Seven pairs in 14 levels with a shell gap, with a separable coupling

A grain has 14 twofold levels at ε₁, …, ε₁₄ = 0, 1, 2, 3, 4, 5, 6, 11, 12, 13, 14, 15, 16, 17. With b_i† creating a pair in level i and n_i = b_i†b_i = 0 or 1, H = Σ 2ε_i n_i − Σ G_ij b_i†b_j, where G_ij = 2·ij/196. Bound the lowest energy E of 14 electrons that are all paired (3,432 states).

Bounds are rounded outwards (lower ones down, upper ones up). Gaps come from the printed numbers.

The best single filling of seven levels gives E ≤ 42 − 10/7 ≤ 40.572. Second-order perturbation theory lowers that by 1²/20.5 + 0.929²/18.8 + 0.857²/17.0 + 0.786²/15.3 + … (49 terms) ≈ 0.707, to 39.865, which the bounds below show to be over E. ⟨H⟩ is linear in the positive matrix P_ij = ⟨b_i†b_j⟩ of trace 7, and a single pair's energies are ≥ −0.02, 1.90, 3.77, 5.60, …, so E ≥ 7·(−0.02) = −0.14. Yang's cap of 7·8/14 = 4 on P's eigenvalues gives E ≥ 4·(−0.02) + 3·1.90 ≥ 5.62.

Projected BCS gives E ≤ 39.211 and diagonalization gives E ≤ 39.179, a gain of 1.393 on the single filling, and gaps are shares of that. Minimizing ⟨H⟩ under more and more conditions that every state obeys (⪰ 0 marks a Gram matrix) gives lower bounds:
(1) P ⪰ 0, ⟨n_i⟩ ≤ 1 and Σ⟨n_i⟩ = 7 (105 moments, 40 ms): E ≥ 27.872, gap 812%. This optimum has |P(1,2)| = 1.00, above √((1 − ⟨n₁⟩)(1 − ⟨n₂⟩)) = √((1 − 1.00)(1 − 1.00)), which (2) forbids.
(2) Holes, ⟨b_i b_j†⟩ ⪰ 0 (105 moments, 40 ms): E ≥ 39.080, gap 7.1%.
(3) Positive density matrices for all 91 sets of two levels (196 moments, 0.3 s): E ≥ 39.080, no gain to these digits.
(4) ⟨n_i n_j⟩ ⪰ 0 and Σ_j ⟨n_i n_j⟩ = 7⟨n_i⟩ (196 moments, 0.3 s): E ≥ 39.142, gap 2.7%.
(5) The 28 matrices ⟨m b_i†b_j + (1 − m) b_j b_i†⟩ ⪰ 0, with m = n_k or 1 − n_k and i, j ≠ k (196 moments, 0.4 s): E ≥ 39.142, no gain to these digits.
(6) Both halves of (5) separately, with Σ_(k≠i,j) ⟨n_k b_i†b_j⟩ = 6 P_ij for i ≠ j (1,288 moments, 2 s): E ≥ 39.148, gap 2.2%.
At (5), dropping (2) gives 39.138, (3) gives 39.080 and (4) gives 39.080.

Some of the moments at some of these optima (uncertified), beside the trial states':
optimum | (1) | (2) | (4) | (6) | projected BCS | diagonalization
⟨n₁⟩ | 1.00 | 1.00 | 1.00 | 1.00 | 1.00 | 1.00
⟨n₄⟩ | 1.00 | 0.99 | 0.99 | 0.99 | 0.99 | 0.99
⟨n₅⟩ | 1.00 | 0.97 | 0.98 | 0.98 | 0.98 | 0.98
⟨n₆⟩ | 1.00 | 0.94 | 0.95 | 0.95 | 0.96 | 0.96
⟨n₇⟩ | 0.56 | 0.91 | 0.92 | 0.92 | 0.93 | 0.92
⟨n₈⟩ | 0.07 | 0.04 | 0.03 | 0.03 | 0.03 | 0.03
⟨n₉⟩ | 0.07 | 0.03 | 0.03 | 0.03 | 0.02 | 0.03
⟨n₁₀⟩ | 0.06 | 0.03 | 0.03 | 0.03 | 0.02 | 0.02
⟨n₁₁⟩ | 0.06 | 0.03 | 0.02 | 0.02 | 0.02 | 0.02
⟨n₁₄⟩ | 0.06 | 0.02 | 0.02 | 0.02 | 0.02 | 0.02
P(7,1) | 0.75 | 0.01 | 0.01 | 0.01 | 0.005 | 0.005
P(7,6) | 0.75 | 0.07 | 0.06 | 0.06 | 0.05 | 0.05
P(7,8) | 0.19 | 0.13 | 0.13 | 0.13 | 0.11 | 0.12
P(7,9) | 0.19 | 0.12 | 0.12 | 0.12 | 0.10 | 0.11
P(7,14) | 0.18 | 0.11 | 0.09 | 0.09 | 0.09 | 0.09
P's top eigenvalue | 7.00 | 1.29 | 1.23 | 1.23 | 1.20 | 1.21

So E is 39.148 to 39.179, with the lower bound from step (6), whose own certificate isn't printed. Other sectors are bounded by separate runs of step (6) and of the trial states. With levels 7 and 8 blocked by single electrons (energy 6 + 11) and six pairs in the rest, the total is 45.464 to 45.469. Breaking that pair changes the energy by 6.285 to 6.321, against 5 without interaction. With levels 6 and 8 blocked by single electrons (energy 5 + 11) and six pairs in the rest, the total is 46.156 to 46.164. Breaking that pair changes the energy by 6.977 to 7.016, against 6 without interaction.